Handy–Bessis bounds for a symmetric top in the potential 8 cos θ − 2 cos²θ, with M = 2 and K = 2

A symmetric top, whose axis is at an angle θ to a field, has H = J² + V with V = 8 cos θ − 2 cos²θ. Energies are in units of the rotational constant B, and leave out the constant (A − B)K². The angular momentum is M = 2 about the field and K = 2 about the axis, and J is not truncated. Bound the lowest level of this sector, E₀.

Bounds, including derived ones, are rounded outwards (lower ones down, upper ones up). Widths come from the printed numbers.

Let z = cos θ, with a prime for d/dz. The lowest state has no node, so μₜ = ∫zᵗ Gψ dz, with G = (1 + z)², are the moments of a positive measure. For a test function Gh, (H − E)Gh = GR with
  R = (z² − 1)h″ + (6z − 4)h′ + (−2z² + 8z + 6 − E)h.
At E = E₀, ∫GRψ dz = 0. Taking h = zᵗ gives
  −2μₜ₊₂ + 8μₜ₊₁ + [(t + 2)(t + 3) − E]μₜ − 4tμₜ₋₁ − t(t − 1)μₜ₋₂ = 0
With μ₀ = 1, in terms of E and μ₁,
  μ₂ = 3 − 0.5E + 4μ₁
  μ₃ = 10 − 2E + 22μ₁ − 0.5Eμ₁
  μ₄ = 69 − 14.5E + 0.25E² + 124μ₁ − 4Eμ₁
  μ₅ = 408 − 90E + 2E² + 799μ₁ − 34.5Eμ₁ + 0.25E²μ₁
  μ₆ = 2983 − 680E + 20.5E² − 0.125E³ + 5600μ₁ − 280Eμ₁ + 3E²μ₁

Their Hankel matrix must be positive, also when weighted by 1 − z². For instance,
  μ₂ − μ₁² = 3 − 0.5E + 4μ₁ − μ₁² ≥ 0
  μ₂μ₄ − μ₃² = 107 − 38E + 4E² − 0.125E³ + 208μ₁ − 34Eμ₁ + E²μ₁ + 12μ₁² + 6Eμ₁² − 0.25E²μ₁² ≥ 0
Where that fails, some h has R > 0, which the integral above forbids at E₀. At E = 9.4,
  h = z⁴ − 4z³ + 8.3z² − 11.2z + 8.02
  h′ = 4z³ − 12z² + 16.6z − 11.2
  h″ = 12z² − 24z + 16.6
  R = −2z⁶ + 16z⁵ − 16z⁴ − 9.6z³ + 18.34z² − 7.36z + 0.932
R is positive for −1 < z < 1, with minimum 0.023 at z ≈ 0.306. As h > 0 too, the local energy E + R/h exceeds E, and E₀ > 9.4 (Barta).
At E = 10,
  h = −z² + 3z − 2.9
  h′ = −2z + 3
  h″ = −2
  R = 2z⁴ − 14z³ + 19.8z² − 9.2z + 1.6
R is positive for −1 < z < 1. Here h < 0, so the local energy E + R/h is below E, and E₀ < 10.
At E = 9.52,
  h = −z⁴ + 5z³ − 12.5z² + 19z − 14.52
  h′ = −4z³ + 15z² − 25z + 19
  h″ = −12z² + 30z − 25
  R = 2z⁶ − 18z⁵ + 32.52z⁴ − 19.6z³ + 2.04z² + 0.96z + 0.1104
R is positive for −1 < z < 1. Here h < 0, so the local energy E + R/h is below E, and E₀ < 9.52.
The table has the best bounds found as more moments are used, each with an exactly checked h. Diagonalization guides the search for E. The interval's width is relative to the first excitation energy in this sector, E₁ − E₀ ≈ 4.29.

moments up to | matrix size | E₀ | width | seconds
z² | 2 | [−4.1, 12.1] | 3.8 | 0.04
z⁴ | 3 | [6.6, 9.86] | 0.76 | 0.03
z⁶ | 4 | [9.42, 9.511] | 0.021 | 0.04
z⁸ | 5 | [9.4918, 9.49296] | 2.7×10⁻⁴ | 0.05
z¹⁰ | 6 | [9.492629, 9.4926379] | 2.1×10⁻⁶ | 0.06
z¹² | 7 | [9.49263484, 9.49263490] | 1.4×10⁻⁸ | 0.06

With moments up to z⁶: without the matrix weighted by 1 − z², only E₀ ≤ 10.5 is found.

Perturbation theory about the free top multiplies its lowest state by 1 + h₁ + h₂ + …, with
  h₁ = (−8z + z²)/7
  h₂ = (−3204z + 10848z² − 2548z³ + 147z⁴)/18522
Its partial sums, of the terms as rounded, compare with the best bounds on E₀ as follows.

order | energy term | sum | (sum − nearer bound)/(E₁ − E₀)
0 and 1 | 72/7 ≈ 10.28571 | 10.28571 | 0.18
2 | −1480/3087 ≈ −0.47943 | 9.80628 | 0.073
3 | ≈ −0.20465 | 9.60163 | 0.025
4 | ≈ −0.08514 | 9.51649 | 0.0056
5 | ≈ −0.02890 | 9.48759 | −0.0012
6 | ≈ −0.00487 | 9.48272 | −0.0023

Let E* be the lowest level for M = 3. With test functions (1 − z)^(1/2) (1 + z)^(5/2) h,
  R = (z² − 1)h″ + (8z − 4)h′ + (−2z² + 8z + 12 − E)h
  −2μₜ₊₂ + 8μₜ₊₁ + [(t + 3)(t + 4) − E]μₜ − 4tμₜ₋₁ − t(t − 1)μₜ₋₂ = 0
  μ₂ = 6 − 0.5E + 4μ₁
  μ₃ = 22 − 2E + 26μ₁ − 0.5Eμ₁
  μ₄ = 177 − 18.5E + 0.25E² + 160μ₁ − 4Eμ₁
At E = 14.76,
  h = z⁴ − 4z³ + 9.7z² − 17z + 17.5
  h′ = 4z³ − 12z² + 19.4z − 17
  h″ = 12z² − 24z + 19.4
  R = −2z⁶ + 16z⁵ − 10.16z⁴ − 13.36z³ + 12.828z² − 2.68z + 0.3
R is positive for −1 < z < 1, with minimum 0.082 at z ≈ 0.790. Also h > 0, so E* > 14.76.
At E = 15.1,
  h = −z² + 3.4z − 4.2
  h′ = −2z + 3.4
  h″ = −2
  R = 2z⁴ − 14.8z³ + 20.7z² − 8.94z + 1.42
R is positive for −1 < z < 1, with minimum 0.21 at z ≈ 0.318. Here h < 0, so the local energy E + R/h is below E, and E* < 15.1.
Moments up to z¹² put E* in [14.78981331, 14.78981332], and E* − E₀ in [5.29717841, 5.29717848].